Covering a molecule with small reduced density matrices: 10 electrons in 8 orbitals of the molecule CSC(C)=[SiH2]

The molecule C₃H₈SSi (SMILES CSC(C)=[SiH2], with its heavy atoms numbered from the left). Bond lengths in Å: S–C3 1.79; C3–Si 1.76. We keep 10 electrons in 8 localized RHF/6-31G* orbitals, and freeze the other 46. Filled in the mean field: 1 = σ(S–C3), 2 = σ(C3–Si), 3 = sp(S), 4 = p(S), 5 = π(C3–Si). Empty: 6 = π*(C3–Si), 7 = σ*(S–C3), 8 = σ*(C3–Si).

H = Σ h_pq E_pq + ½ Σ (pq|rs)(E_pq E_rs − δ_qr E_ps), where E_pq = a_p†a_q + b_p†b_q, and a and b annihilate up and down electrons. Our bounds are for this finite model, defined by these rounded integrals, with h_pq = h_qp, (pq|rs) = (qp|rs) = (rs|pq) and all others zero. Repulsion integrals under 12 were replaced by their mean field. All energies are in millihartree.
h11 = −4213, h22 = −3743, h33 = −3586, h44 = −3292, h55 = −3028, h66 = −2679, h77 = −3389, h88 = −2641, h12 = −142, h13 = −218, h14 = 21, h15 = 8, h17 = 116, h18 = −31, h23 = −3, h24 = 67, h27 = 137, h28 = −448, h35 = −55, h36 = 50, h37 = −240, h38 = −12, h45 = −13, h46 = 23, h56 = −588, h67 = −9, h68 = 1, h78 = 45
(11|11) = 629, (11|22) = 380, (11|33) = 362, (11|44) = 387, (11|55) = 347, (11|66) = 328, (11|77) = 536, (11|88) = 337, (22|22) = 632, (22|33) = 209, (22|44) = 228, (22|55) = 429, (22|66) = 398, (22|77) = 382, (22|88) = 501, (33|33) = 574, (33|44) = 454, (33|55) = 205, (33|66) = 192, (33|77) = 380, (33|88) = 191, (44|44) = 463, (44|55) = 220, (44|66) = 206, (44|77) = 375, (44|88) = 208, (55|55) = 377, (55|66) = 360, (55|77) = 335, (55|88) = 375, (66|66) = 370, (66|77) = 321, (66|88) = 372, (77|77) = 513, (77|88) = 339, (88|88) = 448
(12|12) = 16, (13|13) = 19, (14|14) = 24, (15|15) = 19, (16|16) = 16, (17|17) = 127, (25|25) = 57, (26|26) = 20, (27|27) = 21, (28|28) = 105, (34|34) = 84, (37|37) = 44, (47|47) = 20, (56|56) = 108, (57|57) = 12, (58|58) = 22, (67|67) = 15, (68|68) = 27, (78|78) = 16
(11|12) = 29, (11|13) = 34, (11|17) = −40, (11|24) = −13, (11|27) = −31, (11|28) = 86, (11|35) = 14, (11|37) = 64, (11|56) = 118, (22|14) = −13, (22|17) = −104, (22|18) = 16, (22|28) = 88, (22|37) = 37, (22|56) = 76, (33|17) = 86, (33|27) = −19, (33|28) = 22, (33|36) = −25, (33|37) = −20, (33|38) = 12, (33|46) = −12, (33|56) = 38, (44|13) = 19, (44|17) = 70, (44|27) = −19, (44|28) = 25, (44|36) = −13, (44|37) = 13, (44|56) = 43, (55|17) = −76, (55|28) = 48, (55|37) = 32, (55|56) = 65, (66|17) = −79, (66|28) = 41, (66|37) = 29, (66|56) = 47, (77|12) = 20, (77|13) = 17, (77|17) = −47, (77|27) = −21, (77|28) = 95, (77|37) = 40, (77|56) = 117, (88|17) = −90, (88|28) = 61, (88|37) = 31, (88|56) = 46
(12|27) = −16, (13|17) = 15, (13|37) = 25, (14|34) = 21, (14|47) = 19, (15|16) = 16, (15|25) = 12, (15|67) = −14, (16|25) = 14, (16|57) = −12, (16|67) = −14, (17|28) = −46, (17|56) = −49, (18|78) = −12, (25|26) = 13, (25|68) = 34, (26|58) = 18, (27|78) = 15, (28|56) = 79, (34|47) = 17, (37|56) = 14, (57|67) = 13

We want to raise a lower bound on the energy E of the lowest singlet by treating small clusters of orbitals exactly. Which clusters should they be, and how much does it matter that they agree where they overlap? The variational 2-RDM (two-electron reduced density matrix) lower bound, or bootstrap, is a semidefinite program. Its unknowns are the one- and two-body moments (expectation values), and it minimizes ⟨H⟩ under conditions that the true state meets. The moments that it finds, the minimizer, need not be those of any state. They can be taken real, and averaged over spin rotations. We start with the sum rules ⟨N⟩ = 10, ⟨E_pq N⟩ = 10⟨E_pq⟩ and ⟨S²⟩ = 0, and with ⟨O†O⟩ ≥ 0 for every O that removes two electrons (the P condition), adds two (Q) or moves one (G). At each step we try several further conditions, and keep the cheapest that gains at least three quarters as much as the best.

For orbital 1, say, n1 = E11, m1 = 2 − n1, S1 is its spin, and z1, s1 and d1 project on zero, single and double occupation. A configuration lists the number of electrons in each orbital. The upper bound comes from a trial state, here the lowest singlet eigenvector, at −20666.188. Its main configurations, with their weights rounded down, are 22222000 93.6%, 22220200 3.4%, 21221101 0.92%, 02222020 0.65%, 12221110 0.33%, 20222002 0.32%. Numbers are computed in floating point unless they are called proved. Proved bounds are rounded outwards. Unproved energies and gains can be off by 1 in their last digit, as we round them so that they add up. Working uses the printed numbers, an expectation value given without working uses the unrounded moments, and a 0 may be a small number rounded.

Step 1. P, Q and G give −20670.923, which leaves a gap of 4.735. We show a few of the moments, rounded, in units of 10⁻⁴. We mostly pick ones that differ a lot from the trial state's, or that a test below depends on.
moment | meaning | trial state | minimizer
d8 | σ*(C3–Si) doubly occupied | 41 | 55
z2 | σ(C3–Si) empty | 39 | 58
m2n7 | holes in σ(C3–Si) times electrons in σ*(S–C3) | 28 | 166
n7n8 | electrons in σ*(S–C3) times electrons in σ*(C3–Si) | 23 | 155
S2·S6 | spin correlation of σ(C3–Si) and π*(C3–Si) | 23 | 40
S6·S8 | spin correlation of π*(C3–Si) and σ*(C3–Si) | −46 | −71
E62E85 | electrons from σ(C3–Si) to π*(C3–Si) and from π(C3–Si) to σ*(C3–Si) | 42 | −196
Against the trial state, the minimizer changes the terms of H that move no electrons by +6.82. Among the others, it saves most on moving two electrons from σ(C3–Si) and π(C3–Si) to π*(C3–Si) and σ*(C3–Si) (−2.51), then a pair from σ(S–C3) to σ*(S–C3) (−1.57), then a pair from π(C3–Si) to π*(C3–Si) (−1.53).
With K = n6 + n7 + n8 electrons excited, ⟨K(K − 1)⟩/⟨K⟩ would be 1 for double excitations alone. It is 1.07 in the trial state and 1.48 in the minimizer, whose excitations come in larger bunches.

Erdahl's T1 condition is ⟨O†O + OO†⟩ ≥ 0 for any sum O of products of three annihilators. The three-body terms cancel. T2 is like T1, but for products of a creator followed by two annihilators. The negative eigenvalues of the whole T1 matrix, over spin orbitals, add up to −1173 in those units, with most weight on products of the orbitals 267 (7%), 268 (6%), 127 (5%) and 158 (5%). Those of T2 add up to −6864, led by 7†17 (2%), 6†17 (2%), 1†17 (2%) and 7†57 (2%).

To find the numbered tests, we scan thousands of simple inequalities at the minimizer, and pick a few that it breaks, favouring short ones with a large estimated gain.

(1) The spin of σ*(C3–Si) can't pair fully with σ(C3–Si) and π*(C3–Si) at once. They have spin j ≤ 1, and its product with a spin ½ is at least −(j + 1)/2. So S8·(S2 + S6) ≥ −s8.
⟨s8 + S2·S8 + S6·S8⟩ = 106 + (−61) + (−71) = −26, which is impossible. The trial state gives 5.2.

(2) The spin of π*(C3–Si) can couple to σ(C3–Si) only while that holds one electron, and S2·S6 is −¾ in a singlet and ¼ in a triplet. So S2·S6 ≤ ¼ s2.
⟨¼ s2 − S2·S6⟩ = ¼(104) − 40 = −14, which is impossible. The trial state gives 5.1.

We can ask that a few orbitals have a positive reduced density matrix, with only the electron numbers and spins that the other orbitals can complete. Its higher moments are new unknowns, shared with any other condition on those orbitals.
A condition's cost is its number of Lagrange multipliers: one for an equation or inequality, and r(r + 1)/2 for each spin block with r rows, which makes 6304 for P, Q and G. Its least eigenvalue is that of its matrix at the current minimizer, in the moments' units, with a row for each distinct product of operators. Its gain is the rise in the bound when we add it and solve again. A density matrix has a row for each allowed state. Higher moments are chosen to make the least eigenvalue as large as possible, even where kept conditions share them.
We rank the small sets of orbitals by an estimate of their gain, and try the leading ones and a few others. Once we have kept two sets of four orbitals, we rank only sets of three, and try a set of four only if a test points to it or it was a runner-up in the last step.
condition | cost | least eigenvalue | gain
density matrix of {2,6} | 15 | −7.1 | 0.074
density matrix of {2,5,8} | 105 | −0.83 | 0.496
density matrix of {2,6,8} | 105 | −1.8 | 0.400
density matrix of {2,7,8} | 105 | −1.6 | 0.331
density matrix of {5,7,8} | 105 | −1.2 | 0.066
density matrix of {1,2,7,8} | 902 | −1.1 | 1.308
density matrix of {1,5,6,7} | 902 | −0.83 | 1.362
We keep the density matrix of {1,5,6,7}, and the gap falls to 3.373.

T2′ extends T2 by letting each of its two squares add its own single annihilators, on any of the same orbitals, to O. Braces limit O to some orbitals. Doublet or quartet limits O to that spin. An independent density matrix keeps its higher moments to itself, which matters only if it has two or more orbitals in common with another. Three-positivity is ⟨O†O⟩ ≥ 0 for every O with terms of degree one and three, with the three-body moments as new unknowns.
How much of that density matrix was needed? Each of these follows from it, and is tried in its place.
condition | cost | least eigenvalue | gain | part of its gain
T1 on {1,5,6,7} | 220 | −17 | 0.155 | 11%
quartet T2 on {1,5,6,7} | 300 | −22 | 0.685 | 50%
density matrices of {1,5,6}, {1,5,7}, {1,6,7} and {5,6,7} | 420 | −1.5 | 0.264 | 19%
independent density matrices of {1,5,6}, {1,5,7}, {1,6,7} and {5,6,7} | 420 | – | 0.253 | 19%
T2′ on {1,5,6,7} | 2928 | −40 | 1.003 | 74%
T1 on {1,5,6,7} plus T2′ on {1,5,6,7} | 3148 | – | 1.003 | 74%
three-positivity on {1,5,6,7} | 5732 | −30 | 1.317 | 97%

Step 2.
moment | meaning | trial state | minimizer
m2n7 | holes in σ(C3–Si) times electrons in σ*(S–C3) | 28 | 152
m2n8 | holes in σ(C3–Si) times electrons in σ*(C3–Si) | 260 | 316
n7n8 | electrons in σ*(S–C3) times electrons in σ*(C3–Si) | 23 | 144
S5·S8 | spin correlation of π(C3–Si) and σ*(C3–Si) | 24 | 32
E62E85 | electrons from σ(C3–Si) to π*(C3–Si) and from π(C3–Si) to σ*(C3–Si) | 42 | −99
⟨K(K − 1)⟩/⟨K⟩ is 1.32, against 1.07 in the trial state.

(3) An odd number of electrons in σ(C3–Si), π(C3–Si) and σ*(C3–Si) leaves a net spin. With Y = m2 + m5 − n8 − 1 and T = S2 + S5 + S8, Y + 2Tz is odd, so its square is at least 1, and averaging over rotations gives 3Y² + 4T² ≥ 3.
⟨Y²⟩ = ⟨1 − m2 − m5 + 3 n8 + 2 z2 + 2 z5 + 2 d8 + 2 m2m5 − 2 m2n8 − 2 m5n8⟩ = 10000 − 218 − 931 + 3(214) + 2(53) + 2(390) + 2(57) + 2(152) − 2(316) − 2(165) = 9835
⟨T²⟩ = ⟨¾ s2 + ¾ s5 + ¾ s8 + 2 S2·S5 + 2 S2·S8 + 2 S5·S8⟩ = ¾(112) + ¾(151) + ¾(100) + 2(−56) + 2(−63) + 2(32) ≈ 98
⟨3Y² + 4T² − 3⟩ = 3(9835) + 4(98) − 30000 = −103, which is impossible. The trial state gives 15.3.

(4) The spin of π(C3–Si) can couple to σ*(C3–Si) only while that holds one electron. So S5·S8 ≤ ¼ s8.
⟨¼ s8 − S5·S8⟩ = ¼(100) − 32 = −7, which is impossible. The trial state gives 4.6.

condition | cost | least eigenvalue | gain if independent | gain
density matrix of {5,8} | 15 | −3.5 | – | 0.023
density matrix of {1,2,8} | 105 | −1.0 | – | 0.159
density matrix of {2,5,8} | 105 | −0.98 | – | 0.225
density matrix of {2,6,8} | 105 | −0.75 | – | 0.221
density matrix of {4,7,8} | 105 | −0.07 | – | 0.003
density matrix of {1,2,7,8} | 902 | −0.83 | 0.886 | 0.988
density matrix of {2,5,6,8} | 902 | −0.41 | 0.691 | 0.709
We keep the density matrix of {1,2,7,8}, and the gap falls to 2.385.

Step 3.
moment | meaning | trial state | minimizer
m5 | holes in π(C3–Si) | 862 | 914
n6 | electrons in π*(C3–Si) | 861 | 928
z2 | σ(C3–Si) empty | 39 | 51
S2·S8 | spin correlation of σ(C3–Si) and σ*(C3–Si) | −62 | −64
E82E65 | electrons from σ(C3–Si) to σ*(C3–Si) and from π(C3–Si) to π*(C3–Si) | −1693 | −1760

The negative eigenvalues of T1 add up to −329, led by 268 (13%), 258 (9%), 568 (6%) and 128 (5%). Those of T2 add up to −2099, led by 6†56 (3%), 5†56 (3%), 5†26 (3%) and 5†28 (3%).

(5) W = 8 S2·S8 + 5 S2·S5 vanishes unless σ(C3–Si) has an unpaired electron. If only orbital 8 has one too, W ≥ −6, and if only 5 has, W ≥ −15/4. If both have, W is 13/4 in the quartet and −27/4 or ¼ in the doublets. So W ≥ −(27/4) s2.
⟨(27/4) s2 + 8 S2·S8 + 5 S2·S5⟩ = (27/4)(106) + 8(−64) + 5(−49) = −41.5, which is impossible. The trial state gives 46.

condition | cost | least eigenvalue | gain if independent | gain
density matrix of {2,5,8} | 105 | −0.50 | 0.114 | 0.214
density matrix of {2,6,7} | 105 | −0.70 | 0.007 | 0.013
density matrix of {2,6,8} | 105 | −0.82 | 0.103 | 0.201
density matrix of {3,4,7} | 105 | 0 | – | 0.000
density matrix of {2,5,6,8} | 902 | −0.39 | 0.548 | 0.739
We keep the density matrix of {2,5,6,8}, and the gap falls to 1.646.

In one more step we solve with 3 conditions, but the one that we would keep narrows the gap by under 1%. We stop without it.

These three additions cost 2706. Leaving out each addition in turn would lose 1.101, 1.018 and 0.739. For comparison, P, Q and G would leave 1.828 with all of T1 at a cost of 15792, or 0.152 with all of T2′ at a cost of 164856.

For the conditions that we kept, the Lagrange multipliers write H as a constant plus terms with nonnegative expectation values (a sum-of-squares certificate, too long to print). Rounding them and the trial state, checking in exact arithmetic and rounding the result outwards proves −20667.835 ≤ E ≤ −20666.187.
Evaluating the certificate in the trial state shows where the remaining gap is, rounded so as to add up: 0.068 in P, 0.211 in Q, 0.921 in G, 0.193 in the density matrix of {1,5,6,7}, 0.152 in the density matrix of {1,2,7,8} and 0.101 in the density matrix of {2,5,6,8}.